The saturation field of the Hubbard model on a chain with four-rings and five sites per cell

Spin-½ electrons move on an infinite one-dimensional lattice with sites A, B, C, D and E in each cell. Each cell's bonds, with the far end's cell offset in brackets, are of four types:
  α: A–E
  β: B–C, C–D
  γ: B–E, D–E
  δ: A–E(1), E–A(1)
Coordination numbers are 3 for A, 2 for B, C and D, and 5 for E.

  H = −Σ_bonds t T_ij + Σ_sites (U/2) q_i²,

with T_ij = Σ_σ (c†_iσ c_jσ + h.c.) and q_i = n_i − 1. Here t = 1 and U = 16. There is n = 1 electron per site. A field adds −ω times the total Sᶻ. What is the least ω = ω_c at which the state with all spins up is a ground state?

Bounds are rounded outwards (lower ones down, upper ones up), and Lanczos's values of Δ up; a tiny safety margin can shift even round values. Percentages come from the printed bounds.

A lower bound on ω_c. The polarized state cannot hop, and is an eigenstate of H with energy 0 per site. If one flipped spin changes H by Δ, a dilute gas of them wins for ω < −Δ. Apply −3 S⁻_A − S⁻_B − S⁻_D + 4 S⁻_E, summed over the cells R with phase exp(ikR) at k = 0. Lanczos's recursion from this state has the diagonal elements 0, 16, ≈15.885, ≈13.915, ≈7.1912 and squared couplings 398/27, 84634/5373, ≈12.889, ≈39.832. Numbers marked ≈ are rounded from exact fractions, which the later steps use. Two vectors give Δ = 8 − √(64 + 398/27) ≤ −0.8735, and further ones −0.9221, −0.9249 and −0.9264.
A larger basis has every configuration, up to translation, that H reaches in a few steps from a flip within one site. With 121 of them, the lowest Δ is about −0.930 at k = 0, −0.901 at π/6, −0.826 at π/3, −0.741 at π/2, −0.703 at 2π/3, −0.719 at 5π/6 and −0.734 at π. At k = 0 the proved bounds are:
steps | configurations | ω_c is at least
1 | 19 | 0.8800
2 | 43 | 0.9283
3 | 73 | 0.9303
4 | 121 | 0.9304
Going on to 521 configurations adds nothing at this precision.
The flip can also fall apart. A hole at k = 0 changes H by at most 4.6200, and a distant down electron at k = 0 by at most 4.6200, which together prove nothing.

An upper bound. Spread the terms of one cell of H − ωSᶻ over equivalent places in a cluster operator h, or in several (I, II, …). The whole is then a positive sum of symmetric copies of these, so if all spins up is lowest in each, it is an exact ground state. The table has the least ω for which this was proved, with each type of term's total shared equally and with the shares optimized. In equal sharing, each of several clusters counts once for every symmetric copy that it has per cell. The equivalent sites are B ~ D. Sites are named by position, so B1 is site B of cell 1.
row | sites | bonds | equal weights | optimized | excess over 0.9304 | seconds
(a) | A0 E0; B0 C0; B0 E0; A0 E1 | 1α; 1β; 1γ; 1δ | 3.136 | 2.283 | 145% | 0.1
(b) | A0 B0 E0; B0 C0 D0; A0 E0 A1 | 1α 1γ; 2β; 1α 1δ | 4.724 | 1.767 | 90% | 0.3
(c) | B0 C0 E0; A0 E0 E1 | 1β 1γ; 1α 1δ | 2.684 | 1.740 | 87% | 0.2
(d) | A0 B0 C0 E0; A0 E0 A1 E1 | 1α 1β 1γ; 2α 2δ | 3.629 | 1.551 | 67% | 0.3
(e) | A0 B0 C0 E0; E0 A1 E1 E2 | 1α 1β 1γ; 1α 2δ | 4.541 | 1.419 | 53% | 0.2
(f) | A0 B0 C0 E0 A1 | 1α 1β 1γ 1δ | 2.045 | 1.643 | 77% | 0.1
(g) | A0 B0 C0 E0 E1 | 1α 1β 1γ 1δ | 1.901 | 1.723 | 85% | 0.1
(h) | A0 B0 C0 D0 E0 A1 | 1α 2β 2γ 1δ | 2.009 | 1.594 | 71% | 0.3
(i) | A0 B0 C0 D0 E0 A1 E1 | 2α 2β 2γ 2δ | 1.588 | 1.372 | 47% | 2
(j) | A0 A1 B1 C1 D1 E1 A2 | 1α 2β 2γ 2δ | 1.291 | 1.291 | 39% | 1

Row (a), with sites numbered from 1 as listed, has bonds α 12 in I, β 12 in II, γ 12 in III and δ 12 in IV. At ω = 2.29, take
  h on I = −T_12 + 1.589 q_1² + 3.755 q_2² − 0.763 Sᶻ_1 − 0.591 Sᶻ_2.
  h on II = −2 T_12 − 0.221 q_1² + 8 q_2² − 1.325 Sᶻ_1 − 2.29 Sᶻ_2.
  h on III = −2 T_12 + 16.221 q_1² − 0.032 q_2² − 3.255 Sᶻ_1 − 0.516 Sᶻ_2.
  h on IV = −2 T_12 + 6.411 q_1² + 4.277 q_2² − 1.527 Sᶻ_1 − 1.183 Sᶻ_2.
All spins up has −0.677, −1.8075, −1.8855 and −1.355. With Sᶻ lower by ½, 1, 3/2, … the lowest levels exceed that by about 1.57, 0.002, 2.18, 1.35 on I; 0.004, 0.008, 2.25, 3.62 on II; 0.002, 0.004, 3.22, 3.77 on III; 3.71, 0.004, 5.15, 2.71 on IV. So ω_c ≤ 2.29. The table's 2.283 has a separate certificate, not shown, with less rounded coefficients.

Row (b) has bonds α 13, γ 23 in I, β 12 23 in II and α 12, δ 23 in III. At ω = 1.77, take
  h on I = −2 T_23 + 15.719 q_2² − 0.047 q_3² − 0.001 Sᶻ_1 − 2.608 Sᶻ_2 − 0.566 Sᶻ_3.
  h on II = −2(T_12 + T_23)/2 + 0.281(q_1² + q_3²)/2 + 8 q_2² − 0.932(Sᶻ_1 + Sᶻ_3)/2 − 1.77 Sᶻ_2.
  h on III = −T_12 − 2 T_23 + 0.122 q_1² + 7.878 q_3² + 8.047 q_2² − 0.59 Sᶻ_1 − 1.179 Sᶻ_3 − 1.204 Sᶻ_2.
All spins up has −1.5875, −1.351 and −1.4865. The levels exceed that by about 0.0005, 0.001, 0.002, 0.003, 2.58, 3.18 on I; 0.14, 0.002, 0.28, 0.39, 2.34, 2.70 on II; 0.29, 0.002, 0.53, 0.68, 2.66, 2.97 on III. So ω_c ≤ 1.77. The table's 1.767 has a separate certificate.

Row (d) has bonds α 14, β 23, γ 24 in I and α 12 34, δ 14 23 in II. At ω = 1.56, take
  h on I = −2 T_23 − 2 T_24 + 16 q_2² + 8 q_3² − 0.047 q_4² − 0.005 Sᶻ_1 − 3.12 Sᶻ_2 − 1.56 Sᶻ_3 − 0.566 Sᶻ_4.
  h on II = −(T_12 + T_34)/2 − 2(T_14 + T_23)/2 + 8(q_1² + q_3²)/2 + 8.047(q_2² + q_4²)/2 − 1.555(Sᶻ_1 + Sᶻ_3)/2 − 0.994(Sᶻ_2 + Sᶻ_4)/2.
All spins up has −2.6255 and −1.2745. The levels exceed that by about 0.002, 0.005, 0.007, 0.01, 1.18, 1.23, 4.65, 5.25 on I; 2.83, 0.002, 3.07, 0.19, 3.70, 1.28, 4.74, 2.55 on II. So ω_c ≤ 1.56. The table's 1.551 has a separate certificate.

Row (e) has bonds α 14, β 23, γ 24 in I and α 23, δ 12 24 in II. At ω = 1.43, take
  h on I = −0.331 T_14 − 2 T_23 − 2 T_24 − 0.048 q_1² + 16 q_2² + 8 q_3² + 3.372 q_4² − 0.167 Sᶻ_1 − 2.86 Sᶻ_2 − 1.43 Sᶻ_3 − 0.574 Sᶻ_4.
  h on II = −0.669 T_23 − 2(T_12 + T_24)/2 + 8.048 q_2² + 4.492(q_1² + q_4²)/2 + 0.136 q_3² − 1.263 Sᶻ_2 − 0.656(Sᶻ_1 + Sᶻ_4)/2 − 0.2 Sᶻ_3.
All spins up has −2.5155 and −1.0595. The levels exceed that by about 0.003, 0.006, 0.11, 0.27, 1.19, 1.36, 4.86, 5.03 on I; 0.18, 0.002, 0.22, 0.13, 0.40, 0.31, 2.09, 2.12 on II. So ω_c ≤ 1.43. The table's 1.419 has a separate certificate.

Result: 0.9304 ≤ ω_c ≤ 1.291. So no larger complex can lie more than 0.3606 per flip below the best of the trial states. The upper bound comes from row (j), by a separate certificate that is not shown.